Stark shift of 1,1,1-trichloropropane at 5 kV/cm

Treat 1,1,1-trichloropropane (SMILES CCC(Cl)(Cl)Cl) as a rigid rotor with principal axes a, b and c, ignoring nuclear spin. Its calculated dipole (B3LYP/def2-SVPD) is 1.41 D along the a axis and 1.55 D along the c axis. With no angular momentum about the field, a state is a function of the field's direction n = (x, y, z) in the frame (a, b, c). In GHz, with its rounded rotational constants, a coupling of 0.5034 per D·kV/cm and L = −i n×∇ on the unit sphere,

H = 1.86 L_x² + 1.53 L_y² + 1.38 L_z² − 3.55x − 3.9z.

Bound its lowest eigenvalue E, and how well 5 kV/cm orients the dipole. All claims are about this model, not about experiment.

Bounds, including derived ones and any figure marked "at least", are rounded outwards (lower ones down, upper ones up), and the field term's minimum is rounded down. Gaps and percentages come from the printed bounds.

The field term alone gives E ≥ −5.27376. To use the kinetic energy, take Barta's bound E ≥ min Hψ/ψ with ψ = exp(k·n). The linear part of this local energy is (2.91k_x − 3.55)x + (3.39k_z − 3.9)z, when k_y = 0, and the rest is −1.86(n×k)_x² − 1.53(n×k)_y² − 1.38(n×k)_z². Cancelling the linear part, with k ≈ (1.22, 0, 1.15), proves E ≥ −4.52. The better choice k = (0.72, 0, 0.72) has

Hψ/ψ ≈ −1.4548x − 1.4592z − 0.7932x² + 1.5863xz − 1.6796y² − 0.7932z².

Add 1.68(x² + y² + z² − 1), which is zero, and complete the squares:

0.8868(x + 0.8943z − 0.8202)² + 0.000384y² + 0.1775(z − 0.4454)² − 2.3118.

Done in exact fractions, this gives E ≥ −2.312.

From above, k = (0.86, 0, 0.84) has |⟨n⟩| = coth 2|k| − 1/(2|k|) = 0.600535, with |k| = 1.20216, and energy (0.600535/1.20216)(1.455·0.86² + 1.695·0.84² − 3.55·0.86 − 3.9·0.84). Hence E ≤ −2.026.

For a convergent ladder, keep the spherical harmonics up to J, and within the rest replace the field term by its minimum, about −5.27376. That lowers H and leaves only shell J + 1 coupled; higher shells lie above 1.38(J + 2)(J + 3) − 5.27376. At J = 0 the coupled levels solve E = −3.55²/[3(−2.364 − E)] − 3.9²/[3(−1.884 − E)], the rest of shell 1 lies at −2.034, and the bound is the least of all these.

J | lower | Ritz (upper) | gap/|E| | time
0 | −4.3 | 0 | 211% | 4 ms
1 | −2.21 | −1.85 | 18% | 6 ms
2 | −2.0448 | −2.0366 | 0.40% | 6 ms
3 | −2.042753 | −2.042677 | 0.0037% | 8 ms
4 | −2.0427405 | −2.0427401 | 2.0×10⁻⁵% | 8 ms
5 | −2.0427405 | −2.0427404 | 4.9×10⁻⁶% | 10 ms

So the exponentials miss E by 13% from below and 0.82% from above, and the ladder passes them at J = 1 and J = 2. Second-order perturbation theory, −(3.55²/2.91 + 3.9²/3.39)/3 = −2.939, is too low by at least 0.89. Harmonic libration about the field, with quanta 4.017 and 4.162, gives half their sum less 5.27376, or −1.184, too high by at least 0.85. Taken alone, the dipole along a gives [−1.1358, −1.1357] and the dipole along c gives [−1.1998, −1.1997]; their sum is too low by at least 0.29.

E is concave in the field, and its slope against the relative field is −√(3.55² + 3.9²)⟨cos⟩, for the angle between dipole and field. At 4.95 and 5.05 kV/cm it is at least −2.01099 and −2.07461, against at most −2.04274 midway. So (−2.01099 + 2.04274)/0.01 ≤ √(3.55² + 3.9²)⟨cos⟩ ≤ (−2.04274 + 2.07461)/0.01, and for 1,1,1-trichloropropane ⟨cos⟩ lies in [0.6020, 0.6044]. The last Ritz state has ⟨n⟩ = (0.43, 0, 0.424), uncertified, for a dipole along (0.673, 0, 0.74). The next eigenvalue of this H, 2.91 above E without a field, lies in [2.262390, 2.262391] by the last row's matrices, which is 4.30513 to 4.30514 above it.

Gaps and ratios use the printed bounds unless stated. Intermediate decimals and uncertified values are each rounded from full precision. The comparisons with E use the table's best bounds, which are tighter than the worked exponentials'.